Three lower bounds compared for a quadratic-plus-cubic potential in four dimensions

A particle in four dimensions has H = −∇² + V with V = r³ − r²/4 (ħ²/2m = 1). E₀ is its lowest energy. Bound E₀ by a solvable potential, by a factorization and by Temple's inequality.

Bounds are rounded outwards (lower ones down, upper ones up). Gaps, percentages and ratios of misses come from the rounded numbers as printed.

The ground state has no node, so work among radial states. Here ∇²ψ = ψ″ + 3ψ′/r, with weight r³.

The harmonic potential V₀ = 16r²/9 has levels eₙ = (4/3)(4n + 4). Since
  V − V₀ + 5/4 = r³ − 73r²/36 + 5/4 = (r − 4/3)²(r + 11/20) + (4/45)(r − 7/4)² ≥ 0
min–max gives E₀ ≥ 16/3 − 5/4 = 49/12.

For real W(r), integrating ‖ψ′ + Wψ‖² by parts gives H = A†A + U, with A = d/dr + W and U = V + div W − W², where div W = W′ + 3W/r (it is enough to treat ψ that vanish near r = 0). As A†A ≥ 0, E₀ ≥ inf U, and a number lies under U if the difference can be written with no negative term. With W = kr + b + a/r, U = r³ − (k² + 1/4)r² − 2bkr − 2ak − b² + 4k + (3b − 2ab)/r + (2a − a²)/r², and inf U is largest near a = 0.251, b = −0.674 and k = 1.69. For W = 5r/3 − 19/30 + 7/(30r),
  div W = 20/3 − 19/(10r) + 7/(15r²) and W² = 25r²/9 − 19r/9 + 1061/900 − 133/(450r) + 49/(900r²)
  U = r³ − 109r²/36 + 19r/9 + 4939/900 − 361/(225r) + 371/(900r²)
  r²(U − 43/10) = r⁵ − 109r⁴/36 + 19r³/9 + 1069r²/900 − 361r/225 + 371/900 = (r − 1/2)²[r(r − 3/2)² + (35/36)(r − 87/70)² + 291/103600] + (125/5328)(r − 31/25)² ≥ 0
so E₀ ≥ 43/10 = 4.3.

Let E₁ be the next level in this sector. The harmonic potential V₀ = 9r²/4 has levels eₙ = (3/2)(4n + 4). Since
  V − V₀ + 7/3 = r³ − 5r²/2 + 7/3 = (r − 5/3)²(r + 5/6) + 1/54 ≥ 0
min–max gives E₁ ≥ 12 − 7/3 = 29/3. If E₁ ≥ ρ, then (H − E₀)(H − ρ) ≥ 0, so a state of mean energy η < ρ and variance σ² gives Temple's bounds η − σ²/(ρ − η) ≤ E₀ ≤ η.

For ψ = φ = e^(−2r), (H + 4)ψ = (r³ − r²/4 + 6/r)φ. Averaging over the normalized φ², ⟨rⁿ⁺¹⟩/⟨rⁿ⟩ = (n + 4)/4, so ⟨1/r²⟩ = 8/3, ⟨1/r⟩ = 4/3, ⟨r⟩ = 1, ⟨r²⟩ = 5/4, ⟨r³⟩ = 15/8, ⟨r⁴⟩ = 105/32, ⟨r⁵⟩ = 105/16 and ⟨r⁶⟩ = 945/64. Then
  (ψ, (H + 4)ψ) = ⟨r³ − r²/4 + 6/r⟩ = 15/8 − 5/16 + 8 = 153/16
  ‖(H + 4)ψ‖² = ⟨r⁶ − r⁵/2 + r⁴/16 + 12r² − 3r + 36/r²⟩ = 945/64 − 105/32 + 105/512 + 15 − 3 + 96 = 61281/512
so η = −4 + 153/16 = 89/16 and σ² = 61281/512 − (153/16)² = 14463/512. Thus E₀ ≥ 89/16 − (14463/512)/(29/3 − 89/16) = −8323/6304 > −1.33.

So 4.30 ≤ E₀ ≤ 5.57, a gap of 29% of the zero-point energy (4.43). Numerically (uncertified) E₀ ≈ 4.431. On the same scale the lower bounds 4.08, 4.30 and −1.33 miss it by 7.9%, 3.0% and 130%, and the upper by 26%. Here the factorization comes 0.351/0.131 ≈ 2.7 times closer than the solvable potential.